Do the charges −1, −1.1 and 1 bind at masses 1, 0.9 and 0.1?

In the 3D continuum (ħ = 1), three particles with masses 1, 0.9 and 0.1 and charges −1, −1.1 and 1 have
H = p₁²/2 + 5p₂²/9 + 5p₃² + 1.1/r₁₂ − 1/r₁₃ − 1.1/r₂₃.
E is the bottom of the spectrum at zero total momentum.

Final and intermediate bounds are rounded outwards (lower ones down, upper ones up), with their coefficients rounded in the safe direction. Percentages come from the printed numbers.

1. The threshold. The atom 13 has reduced mass 1/11 and energy −1/22 and the atom 23 has reduced mass 0.09 and energy −0.05445, so binding means E < −0.05445. Far away, particle 1 feels 1/(10r), so any binding has to come from short distances.

2. One exponential. Any state's mean energy bounds E from above. Put r₁₂ = x + y, r₁₃ = x + z, r₂₃ = y + z, with volume r₁₂r₁₃r₂₃ dx dy dz. For the weight exp(−αx − βy − γz), let Π = αβγ. In units of 1/Π³, the overlap (the integral of 1) is 2(α + β + γ)(αβ + αγ + βγ) − 4Π, and the integral of 1/r₁₂ is 2α²β² + (α + β + γ)Π. By parts, ψ = e^(−F) has ⟨p²⟩ = ⟨∇²F⟩/2. Between two exponentials with exponents a, b and a′, b′ at a particle, its p² gives (a + b)(a′ + b′) − (ab′ + a′b)(1 − cos θ), with θ the angle there, and the integral of 1 − cos θ₁ is 4α²(β + γ). Take ψ = exp(−r₁₂/2 − 13r₂₃/2).
ψ² has (α, β, γ) = (1, 14, 13), Π = 182 and overlap 2·28·209 − 4·182 = 10976. 1/r₁₂ gives 2·14² + 5096 = 5488, 1/r₁₃ gives 2·13² + 5096 = 5434 and 1/r₂₃ gives 2·182² + 5096 = 71344.
Then p₁² gives (1/2)·5488 = 2744, p₂² gives (1/2)·5488 + (13/2)·71344 = 466480 and p₃² gives (13/2)·71344 = 463736. The kinetic energy is (1/2)·2744 + (5/9)·466480 + 5·463736 = 23212868/9 and the net attraction is −1.1·5488 + 5434 + 1.1·71344 = 77875.6.
Multiplying the exponents by λ gives ⟨H⟩ ≤ 234.987λ² − 7.09508λ. At λ ≈ 0.01510, E ≤ −7.09508²/(4·234.987) ≤ −0.053556. That is 1.6% above −0.05445.

3. Two exponentials. Take ψ = φ + χ/2, with φ = exp(−r₁₂ − 14r₂₃) and χ = exp(−12r₁₃ − 4r₂₃).
φ² has (α, β, γ) = (2, 30, 28), Π = 1680 and overlap 2·60·956 − 4·1680 = 108000. 1/r₁₂ gives 2·60² + 100800 = 108000, 1/r₁₃ gives 2·56² + 100800 = 107072 and 1/r₂₃ gives 2·840² + 100800 = 1512000.
Then p₁² gives 108000, p₂² gives 108000 + 14·1512000 = 21276000 and p₃² gives 14·1512000 = 21168000. The kinetic energy is (1/2)·108000 + (5/9)·21276000 + 5·21168000 = 117714000 and the net attraction is −1.1·108000 + 107072 + 1.1·1512000 = 1651472.
φχ has (α, β, γ) = (13, 19, 30), Π = 7410 and overlap 2·62·1207 − 4·7410 = 120028. 1/r₁₂ gives 2·247² + 459420 = 581438, 1/r₁₃ gives 2·390² + 459420 = 763620 and 1/r₂₃ gives 2·570² + 459420 = 1109220. The three 1 − cos θ give 33124, 62092 and 115200.
Then p₁² gives 12·120028 − 12·33124 = 1042848, p₂² gives 60·120028 − 4·62092 = 6953312 and p₃² gives 224·120028 − 168·115200 = 7532672. The kinetic energy is (1/2)·1042848 + (5/9)·6953312 + 5·7532672 = 378429616/9 and the net attraction is −1.1·581438 + 763620 + 1.1·1109220 = 1344180.2.
χ² has (α, β, γ) = (24, 8, 32), Π = 6144 and overlap 2·64·1216 − 4·6144 = 131072. 1/r₁₂ gives 2·192² + 393216 = 466944, 1/r₁₃ gives 2·768² + 393216 = 1572864 and 1/r₂₃ gives 2·256² + 393216 = 524288.
Then p₁² gives 12·1572864 = 18874368, p₂² gives 4·524288 = 2097152 and p₃² gives 12·1572864 + 4·524288 = 20971520. The kinetic energy is (1/2)·18874368 + (5/9)·2097152 + 5·20971520 = 1039138816/9 and the net attraction is −1.1·466944 + 1572864 + 1.1·524288 = 1635942.4.
Relative to φ², the other two have the weights (56/247)³ ≈ 0.01165395 and (1/4)·(35/128)³ ≈ 0.005111098. The sums are about 110068.7 for the norm, 118794100 for the kinetic energy and 1675498 for the attraction.
Multiplying the exponents by λ gives ⟨H⟩ ≤ 1079.28λ² − 15.2222λ. At λ ≈ 0.007052, E ≤ −15.2222²/(4·1079.28) ≤ −0.053673.

Result: E ≤ −0.05445, the threshold itself. The trial states reach only −0.053673, so they fail to prove binding. Their failure doesn't prove its absence.

Second case. Three particles with masses 1, 0.9 and 0.1 and charges −1, −1 and 1.05 have
H = p₁²/2 + 5p₂²/9 + 5p₃² + 1/r₁₂ − 1.05/r₁₃ − 1.05/r₂₃.

1. The threshold. The atom 13 has reduced mass 1/11 and energy −441/8800 and the atom 23 has reduced mass 0.09 and energy −0.0496125, so binding means E < −441/8800 ≈ −0.050114. Far away, particle 2 feels −1/(20r), which guarantees some binding but not how much.

2. One exponential. Take ψ = exp(−r₁₂/2 − 11r₁₃/2 − r₂₃/2).
ψ² has (α, β, γ) = (12, 2, 12), Π = 288 and overlap 2·26·192 − 4·288 = 8832. 1/r₁₂ gives 2·24² + 7488 = 8640, 1/r₁₃ gives 2·144² + 7488 = 48960 and 1/r₂₃ gives 2·24² + 7488 = 8640.
Then p₁² gives (1/2)·8640 + (11/2)·48960 = 273600, p₂² gives (1/2)·8640 + (1/2)·8640 = 8640 and p₃² gives (11/2)·48960 + (1/2)·8640 = 273600. The kinetic energy is (1/2)·273600 + (5/9)·8640 + 5·273600 = 1509600 and the net attraction is −8640 + 1.05·48960 + 1.05·8640 = 51840.
Multiplying the exponents by λ gives ⟨H⟩ ≤ 170.924λ² − 5.86956λ. At λ ≈ 0.01717, E ≤ −5.86956²/(4·170.924) ≤ −0.050390. That is 0.55% below −441/8800.

3. Two exponentials. Take ψ = φ + 0.9χ, with φ = exp(−r₁₂ − 8r₁₃ − 2r₂₃) and χ = exp(−r₁₂ − 2r₁₃ − 8r₂₃).
φ² has (α, β, γ) = (18, 6, 20), Π = 2160 and overlap 2·44·588 − 4·2160 = 43104. 1/r₁₂ gives 2·108² + 95040 = 118368, 1/r₁₃ gives 2·360² + 95040 = 354240 and 1/r₂₃ gives 2·120² + 95040 = 123840.
Then p₁² gives 118368 + 8·354240 = 2952288, p₂² gives 118368 + 2·123840 = 366048 and p₃² gives 8·354240 + 2·123840 = 3081600. The kinetic energy is (1/2)·2952288 + (5/9)·366048 + 5·3081600 = 17087504 and the net attraction is −118368 + 1.05·354240 + 1.05·123840 = 383616.
φχ has (α, β, γ) = (12, 12, 20), Π = 2880 and overlap 2·44·624 − 4·2880 = 43392. 1/r₁₂ gives 2·144² + 126720 = 168192, 1/r₁₃ gives 2·240² + 126720 = 241920 and 1/r₂₃ gives 2·240² + 126720 = 241920. The three 1 − cos θ give 18432, 18432 and 38400.
Then p₁² gives 27·43392 − 10·18432 = 987264, p₂² gives 27·43392 − 10·18432 = 987264 and p₃² gives 100·43392 − 68·38400 = 1728000. The kinetic energy is (1/2)·987264 + (5/9)·987264 + 5·1728000 = 9682112 and the net attraction is −168192 + 1.05·241920 + 1.05·241920 = 339840.
χ² has (α, β, γ) = (6, 18, 20), Π = 2160 and overlap 2·44·588 − 4·2160 = 43104. 1/r₁₂ gives 2·108² + 95040 = 118368, 1/r₁₃ gives 2·120² + 95040 = 123840 and 1/r₂₃ gives 2·360² + 95040 = 354240.
Then p₁² gives 118368 + 2·123840 = 366048, p₂² gives 118368 + 8·354240 = 2952288 and p₃² gives 2·123840 + 8·354240 = 3081600. The kinetic energy is (1/2)·366048 + (5/9)·2952288 + 5·3081600 = 17231184 and the net attraction is −118368 + 1.05·123840 + 1.05·354240 = 383616.
Relative to φ², the other two have the weights 1.8·(3/4)³ = 0.759375 and 0.81·1³ = 0.81. The sums are about 110969 for the norm, 38397100 for the kinetic energy and 952411 for the attraction.
Multiplying the exponents by λ gives ⟨H⟩ ≤ 346.017λ² − 8.58267λ. At λ ≈ 0.01240, E ≤ −8.58267²/(4·346.017) ≤ −0.053221.

Result: E ≤ −0.053221. The system is bound by at least 0.053221 − 441/8800 ≥ 0.003107, or about 6.2% of the atom's binding energy. A large basis gives −0.056880 (uncertified), so the proof finds about 46% of the binding.
Step 3's state has ⟨1/r₁₂⟩ ≤ 0.0383, ⟨1/r₁₃⟩ ≈ 0.0713 and ⟨1/r₂₃⟩ ≈ 0.0664. So it stays below −441/8800 while the coefficient of 1/r₁₂ is under 1 + 0.003107/0.0383 ≥ 1.081.